Delsarte–Yudin bounds for 22 particles on a circle with the soft-core repulsion 1/(1 + (r/0.6)⁶)

N = 22 classical particles lie on the unit circle in ℝ², and r is the chord between two. The energy E sums 1/(1 + (r/0.6)⁶) over all 231 pairs, and E₀ is its minimum. Particles may coincide.

Bounds are rounded outwards (lower ones down, upper ones up). Gaps and the slack on the trial come from the printed bounds.

Write 1/(1 + (r/0.6)⁶) as f(t), with t = x·y = 1 − r²/2. For a pair at the angle θ put P_k(t) = cos kθ. By the addition theorem, each structure factor S_k = 1 + (1/11) Σ_pairs P_k(t) is a sum of squares. For h = Σ c_k P_k,
E = 242 c₀ − 11 h(1) + Σ_pairs (f − h) + 11 Σ_(k≥1) c_k S_k,
so E₀ ≥ 242 c₀ − 11 h(1) if h ≤ f and c₁, c₂, … ≥ 0. Numerically f = 0.205 + 0.371 P₁ + 0.279 P₂ + 0.170 P₃ + 0.0749 P₄ + 0.00829 P₅ − 0.0273 P₆ − 0.0378 P₇ − 0.0328 P₈ + … The negative P₆ term rules out h = f.

Linear programs find h, and interval arithmetic proves h ≤ f. The dual optimum (uncertified) gives a particle w partners at each contact point t, and its first negative S_k shows the least degree worth trying next.
degree | t (w) with w ≥ 0.01 | f(t) | lower bound | next S_k ≤ −0.002 (k ≤ 30) | seconds
1 | −0.048 (21) | 0.005 | 1.1 | S₂ = −20 | 0.05
2 | −1 (7.2), 0.45 (13.8) | 0.001, 0.034 | 5.1 | S₃ = −20 | 0.04
3 | −0.715 (10.8), 0.662 (10.2) | 0.001, 0.131 | 14.8 | S₄ = −20 | 0.05
4 | −1 (4.3), −0.351 (8.4), 0.711 (7.4), 1 (1) | 0.001, 0.002, 0.195, 1 | 26.78 | S₅ = −16 | 0.06
5 | −0.888 (6.7), −0.149 (6.5), 0.678 (6), 1 (1.8) | 0.001, 0.004, 0.149, 1 | 30.243 | S₆ = −6.2 | 0.05
7 | −1 (2.1), −0.8 (5.1), −0.138 (5.8), 0.651 (6), 1 (2) | 0.001, 0.001, 0.004, 0.121, 1 | 30.568 | S₉ = −8.5 | 0.06
9 | −0.947 (4.1), −0.712 (3.2), −0.129 (5.6), 0.65 (6), 1 (2) | 0.001, 0.001, 0.004, 0.12, 1 | 30.584 | S₁₀ = −6.5 | 0.07
12 | −1 (0.73), …, −0.188 (5.5), 0.188 (0.5), 0.645 (6), 1 (2.1) | 0.001, …, 0.003, 0.011, 0.115, 1 | 30.633 | S₁₃ = −4.2 | 0.07
30 | −1 (0.08), …, 0.281 (0.08), 0.5 (0.31), 0.64 (5.9), 1 (2.1) | 0.001, …, 0.015, 0.045, 0.111, 1 | 30.655 | – | 0.1

The best of 300 descents puts the particles on 7 sites, to within r = 0.02: 1 site holding 4 and 6 sites holding 3. Pairs of sites lie at t = −0.922 (×2), −0.904 (×2), −0.883 (×3), −0.285 (×1), −0.242 (×2), −0.197 (×4), 0.598 (×2), 0.633 (×2), 0.634 (×3). Its S_k start 0.023, 0.028, 0.039, 0.061, 0.11, 0.32, 22, 0.084. Its verified energy gives 30.655 ≤ E₀ ≤ 31.022. Random positions average 47.37, so the correlation energy (the amount that the upper bound saves) is 16.35. Relative to the correlation energy, the gap is 183% at degree 1, 159% at 2, 99% at 3, 26% at 4, 4.8% at 5, 2.8% at 7, 2.7% at 9, 2.4% at 12 and 2.2% at 30.

A short certificate is exactly
h = 0.17172 + 0.3135 P₁ + 0.2416 P₂ + 0.1557 P₃ + 0.0807 P₄ + 0.0304 P₅ + 0.0062 P₆,
with h ≤ f proved on 22 subintervals. It has h(1) = 0.99982 against f(1) = 1, so E₀ ≥ 30.558. Its slack on the trial is 0.464. From unrounded values, the S_k supply 72.5% of that, including S₁ (17.3%), S₂ (16.3%), S₃ (14.4%), S₄ (11.6%), S₅ (8.2%) and S₆ (4.7%). The table shares out the rest, assigning the trial's pairs to the nearest local minimum of f − h.
t | P₁, P₂, P₃, P₄, P₅, P₆ | f | h | pairs | share of slack
−1 | −1, 1, −1, 1, −1, 1 | 0.00073 | 0.00062 | 42 | 1.9%
−0.804 | −0.804, 0.293, 0.333, −0.828, 0.999, −0.778 | 0.00099 | 0.00097 | 27 | 0.8%
−0.137 | −0.137, −0.962, 0.401, 0.853, −0.634, −0.679 | 0.00395 | 0.00395 | 69 | 4.4%
0.651 | 0.651, −0.152, −0.849, −0.954, −0.392, 0.443 | 0.12064 | 0.12061 | 69 | 19.5%
1 | 1, 1, 1, 1, 1, 1 | 1.00000 | 0.99982 | 24 | 0.9%

The same h gives E₀ ≥ 0.08586N² − 0.49991N for every N.
N | lower | trial's sites × occupancy | upper
20 | 24.345 | 6×3 + 1×2 | 24.767
21 | 27.366 | 1×4 + 5×3 + 1×2 | 28.268
22 | 30.558 | 1×4 + 6×3 | 31.022
23 | 33.922 | 2×4 + 5×3 | 34.627
24 | 37.457 | 3×4 + 4×3 | 38.280

Must particles come close? If all pairs have r ≥ r₀, h ≤ f is only needed there, and degree 30 gives E ≥ 30.687 for r₀ = 0.02, E ≥ 30.859 for r₀ = 0.05 and E ≥ 32.02 for r₀ = 0.1. The last exceeds the upper bound, so every ground state has a pair with r < 0.1.